Ground-state bootstrap of two coupled Kerr oscillators with three-photon driving

Bosonic modes a and b have, with no cut-off on the number of quanta,
  H = a†²a² − a†a + 0.25(a†³ + a³) + b†²b² − b†b + 0.25(b†³ + b³) − 0.5(a†b + b†a).
Bound its lowest eigenvalue E₀ on both sides.

Bounds, including derived ones, are rounded outwards (lower ones down, upper ones up). Widths and growth factors come from the printed numbers, and keep two significant digits.

H conserves a†a + b†b modulo 3. Means are taken in a ground state, averaged over all phase rotations that fix H, (a, b) → (b, a) and complex conjugation, so they are real. The equations of motion are
  [a, H] = 2a†a² + 0.75a†² − a − 0.5b
  [b, H] = 2b†b² + 0.75b†² − 0.5a − b
Stationarity, ⟨[O, H]⟩ = 0, gives
  O = a³: 6⟨a†a⁴⟩ + 2.25⟨a†²a²⟩ + 3⟨a³⟩ − 1.5⟨a²b⟩ + 4.5⟨a†a⟩ + 1.5 = 0
  O = b³: 6⟨b†b⁴⟩ + 2.25⟨b†²b²⟩ − 1.5⟨ab²⟩ + 3⟨b³⟩ + 4.5⟨b†b⟩ + 1.5 = 0
No operator lowers the ground energy, so ⟨O†[H, O]⟩ ≥ 0:
  O = a: −2⟨a†²a²⟩ − 0.75⟨a³⟩ + ⟨a†a⟩ + 0.5⟨b†a⟩ ≥ 0
  O = a†: 2⟨a†²a²⟩ + 0.75⟨a³⟩ + 3⟨a†a⟩ − 0.5⟨b†a⟩ − 1 ≥ 0
  O = a†a: −2.25⟨a³⟩ + 0.5⟨b†a⟩ ≥ 0
  O = a†b: 2⟨a†²b†a²b⟩ − 2⟨a†b†²ab²⟩ + 0.75⟨b†a³b⟩ − 0.75⟨a†ab³⟩ + 0.5⟨a†b†a²⟩ + 4⟨a†b†ab⟩ − 0.5⟨b†²ab⟩ − 2⟨b†²b²⟩ − 0.75⟨b³⟩ + 0.5⟨b†a⟩ ≥ 0

For a short certificate, H equals −4 + Σ v†Gv, where the positive pivots of G's Gaussian elimination show that it is a sum of squares:
  v = (b†b, b†a, a†b, a†a, 1), G = [0.677, −0.158, 0.158, −0.0922, −0.9851; −0.158, 0.0922, −0.041, 0.158, −0.078; 0.158, −0.041, 0.0922, −0.158, −0.0786; −0.0922, 0.158, −0.158, 0.677, −0.9851; −0.9851, −0.078, −0.0786, −0.9851, 3.598], pivots ≈ 0.68, 0.055, 0.055, 0.038, 0.040
    v†Gv = 0.677a†²a² − 0.041(a†²b² + b†²a²) + 0.677b†²b² − 1.201a†a − 0.4726(a†b + b†a) − 1.201b†b + 3.598
  v = (b², a², b†, a†), G = [0.323, 0.041, 0.25, 0; 0.041, 0.323, 0, 0.25; 0.25, 0, 0.201, −0.0274; 0, 0.25, −0.0274, 0.201], pivots ≈ 0.32, 0.32, 0.0043, 0.0030
    v†Gv = 0.323a†²a² + 0.041(a†²b² + b†²a²) + 0.323b†²b² + 0.25(a†³ + a³) + 0.25(b†³ + b³) + 0.201a†a − 0.0274(a†b + b†a) + 0.201b†b + 0.402
So E₀ ≥ −4.

By themselves, squares O†O with O above degree 2 add nothing, since their leading terms can't cancel. They count in the rows that impose both ⟨O†O⟩ ≥ 0 and ⟨O†[H, O]⟩ ≥ 0. The table has the least and greatest ⟨H⟩ that the constraints allow, for all O up to a degree, from exactly checked semidefinite duals. The width between them is relative to 0.775, the best upper bound's gain over the best coherent state, whose energy is about −2.038.

constraints | free moments | lower | upper | width | seconds
squares only | 8 | −3.649 | none | — | 0.04
both, degree 2 | 14 | −3.649 | −0.354 | 4.3 | 0.1
both, degree 3 | 32 | −2.931 | −0.783 | 2.8 | 0.2
both, degree 4 | 57 | −2.8141 | −2.031 | 1.0 | 0.7
both, degree 5 | 85 | −2.813077862 | −2.81248 | 7.7×10⁻⁴ | 3

A trial state with 30 oscillator states a mode gives E₀ ≤ −2.813077829. With constraints left out at degree 5, each bound's distance from the opposite end of the best interval, [−2.813077862, −2.813077829], grows by the factor in brackets:

restriction | lower | upper
O above degree 2 only annihilates | −3.268 (×1.4×10⁷) | −0.521 (×3800)
O above degree 2 has at most one creation operator | −2.828 (×4.5×10⁵) | −1.411 (×2300)
no O above degree 2 mixes modes | −2.833 (×6.0×10⁵) | −1.540 (×2100)
⟨O†[H, O]⟩ ≥ 0 only to degree 4, stationarity kept | −2.81307836 (×16) | −2.778 (×59)
⟨O†O⟩ only to degree 4 | −2.813117 (×1200) | −2.761 (×87)

With ⟨H⟩ at most the trial state's energy, the constraints bound other means, beside uncertified values.

mean of | certified at degree 5 | an optimum with squares only
a†a | [1.09603, 1.09604] | 1.63
a†²a² | [0.51269, 0.51271] | 1.34
a†b + b†a | [1.64135, 1.64136] | 2.55
a†b†ab | [1.07969, 1.07970] | 2.42

The best coherent state, rounded to a = 0.5 + 0.9i and b = 0.5 + 0.9i, gives E₀ ≤ −2.022. On the Fock states |0, 2⟩, |1, 1⟩, |1, 4⟩, |2, 0⟩, |4, 1⟩,
  H = [0, −0.5√2, 0, 0, 0; −0.5√2, −2, 0.5√6, −0.5√2, 0.5√6; 0, 0.5√6, 7, 0, 0; 0, −0.5√2, 0, 0, 0; 0, 0.5√6, 0, 0, 7],
and the vector (0.26, 1, −0.13, 0.26, −0.13) gives E₀ ≤ −2.68. The ratio ⟨a†²a²⟩/⟨a†a⟩² is in [0.4267, 0.4269], so the number distribution is narrower than Poisson's. The covariance of a†a and b†b is negative, in [−0.12162, −0.12158].